Band bottom of a tetragonal array of antidots with space group P4mm

A particle in the infinite continuum has H = −∇²/(4π²) + V. The cell is spanned by perpendicular vectors of lengths 1, 1 and 0.8. With centres in fractional coordinates, V = 1 in balls of radius 0.18 centred at (1/4, 1/4, 1/4), (1/4, 3/4, 1/4), (3/4, 1/4, 1/4) and (3/4, 3/4, 1/4); V = 1 in a ball of radius 0.12 centred at (0, 0, 0); and V = 0 elsewhere. Bound its least energy E₀.

Bounds are rounded outwards (lower ones down, upper ones up), and each term in a sum's upper bound is rounded up. Percentage widths come from the printed numbers.

The balls fill f = 4×(4π/3)×0.18³/0.8 ≈ 0.122145 and (4π/3)×0.12³/0.8 ≈ 0.009048 of the cell. So ⟨V⟩ ≈ 0.131193, its variance is σ² ≈ 0.11398, and 0 ≤ E₀ ≤ 0.1312. Wave vectors are listed in the reciprocal basis, so exp(2πi G·r) is periodic for integers G = (h, j, l), and |G|² = h² + j² + 1.5625l². The ground state is periodic, and every wave but the constant has kinetic energy t = |G|² ≥ 1. Temple's bound is ⟨V⟩ − σ²/(1 − ⟨V⟩) ≥ 0.000, no better than min V. Capping all those t at 1 lowers H to 1 + V minus the projector on the constant. So E is a lower bound if 1 + V − E is positive, with harmonic mean at least 1. At E = 0.0679 that mean is 1/(0.122145/1.9321 + 0.009048/1.9321 + 0.868807/0.9321) ≈ 1.000002.

The Fourier coefficients are V(G) = Σ V f F S, where F = 3(sin x − x cos x)/x³ at x = 2π|G| × radius, and S is the mean of exp(−2πi G·r) over the centres. Let w sum |V(G)|² over a set of equivalent G, so that by Parseval the w total σ². Off the constant, H ≥ t, so by the Schur complement any E below 1 with Σ w/(t − E) ≤ ⟨V⟩ − E is a lower bound. Try E = 0.0997, with F and w calculated from unrounded values:

G | count | t | x | F | S | w | w/(t − 0.0997) ≤
(1, 0, 0) | 4 | 1 | 1.13, 0.75 | 0.878, 0.944 | 0, 1 | 0.000292 | 0.00033
(0, 0, 1) | 2 | 1.5625 | 1.41, 0.94 | 0.814, 0.914 | −i, 1 | 0.01990 | 0.01361
(1, 1, 0) | 4 | 2 | 1.60, 1.07 | 0.766, 0.891 | 0, 1 | 0.000260 | 0.00014
(1, 0, 1) | 8 | 2.5625 | 1.81, 1.21 | 0.708, 0.862 | 0, 1 | 0.000486 | 0.00020
(1, 1, 1) | 8 | 3.5625 | 2.13, 1.42 | 0.613, 0.812 | 0, 1 | 0.000431 | 0.00013
(2, 0, 0) | 4 | 4 | 2.26, 1.51 | 0.573, 0.790 | −1, 1 | 0.01582 | 0.00406
(2, 1, 0) | 8 | 5 | 2.53, 1.69 | 0.490, 0.743 | 0, 1 | 0.000362 | 0.00008
(2, 0, 1) | 8 | 5.5625 | 2.67, 1.78 | 0.447, 0.717 | i, 1 | 0.02422 | 0.00444

The remaining 0.0522, or 46% of σ², has t ≥ 6.25 and adds at most 0.00849. The total, 0.03148, is under ⟨V⟩ − E ≥ 0.03149, so E₀ ≥ 0.0997, which beats 0.0679.

Now keep all waves below t = Λ, and write [g] for a function's matrix in them. Schur's bound subtracts ([V²] − [V]²)/(Λ − E) from [V]. Capping the kinetic energy at Λ replaces [V] by [1/(Λ + V − E)]⁻¹ − Λ + E, since a positive g is at least [1/g]⁻¹. Either way, E is a lower bound if t plus that matrix has no eigenvalue below E.

waves | Λ | Ritz (upper) | Schur | capped | width/(⟨V⟩ − E₀) | time
1 | 1 | 0.132 | 0.015 | 0.067 | 300% | 5 ms
19 | 3.56 | 0.119 | 0.096 | 0.099 | 92% | 8 ms
47 | 6.25 | 0.1118 | 0.1053 | 0.1058 | 28% | 14 ms
153 | 13 | 0.1100 | 0.1081 | 0.1081 | 8.8% | 93 ms
395 | 24.25 | 0.10971 | 0.10893 | 0.10894 | 3.6% | 0.9 s
1011 | 45 | 0.10954 | 0.10923 | 0.10924 | 1.4% | 16 s

So 0.10924 ≤ E₀ ≤ 0.10954. The table's percentages take ⟨V⟩ − E₀ as 0.021653. From 153 waves on, the width falls about as Λ^−1.5. The Ritz state has kinetic energy 0.019, and 8.4% and 0.72% of its weight in the two sets of balls, which fill 12% and 0.90%.

Second-order perturbation theory has Σw/t ≈ 0.00029 + 0.01274 + 0.00013 + 0.00019 + 0.00012 + 0.00396 + 0.00007 + 0.00435, plus at most 0.00836. Its energy, in [0.1009, 0.1094], isn't placed on either side of E₀ by these bounds.

At other strengths:

V scaled by | ⟨V⟩ | capped, one wave | E₀ from 395 waves
−1 | −0.1312 | −0.3623 | [−0.1614, −0.1601]
0.25 | 0.0328 | 0.0268 | [0.03124, 0.03131]
1 | 0.1312 | 0.0679 | [0.10894, 0.10971]
4 | 0.5248 | 0.1072 | [0.2816, 0.2882]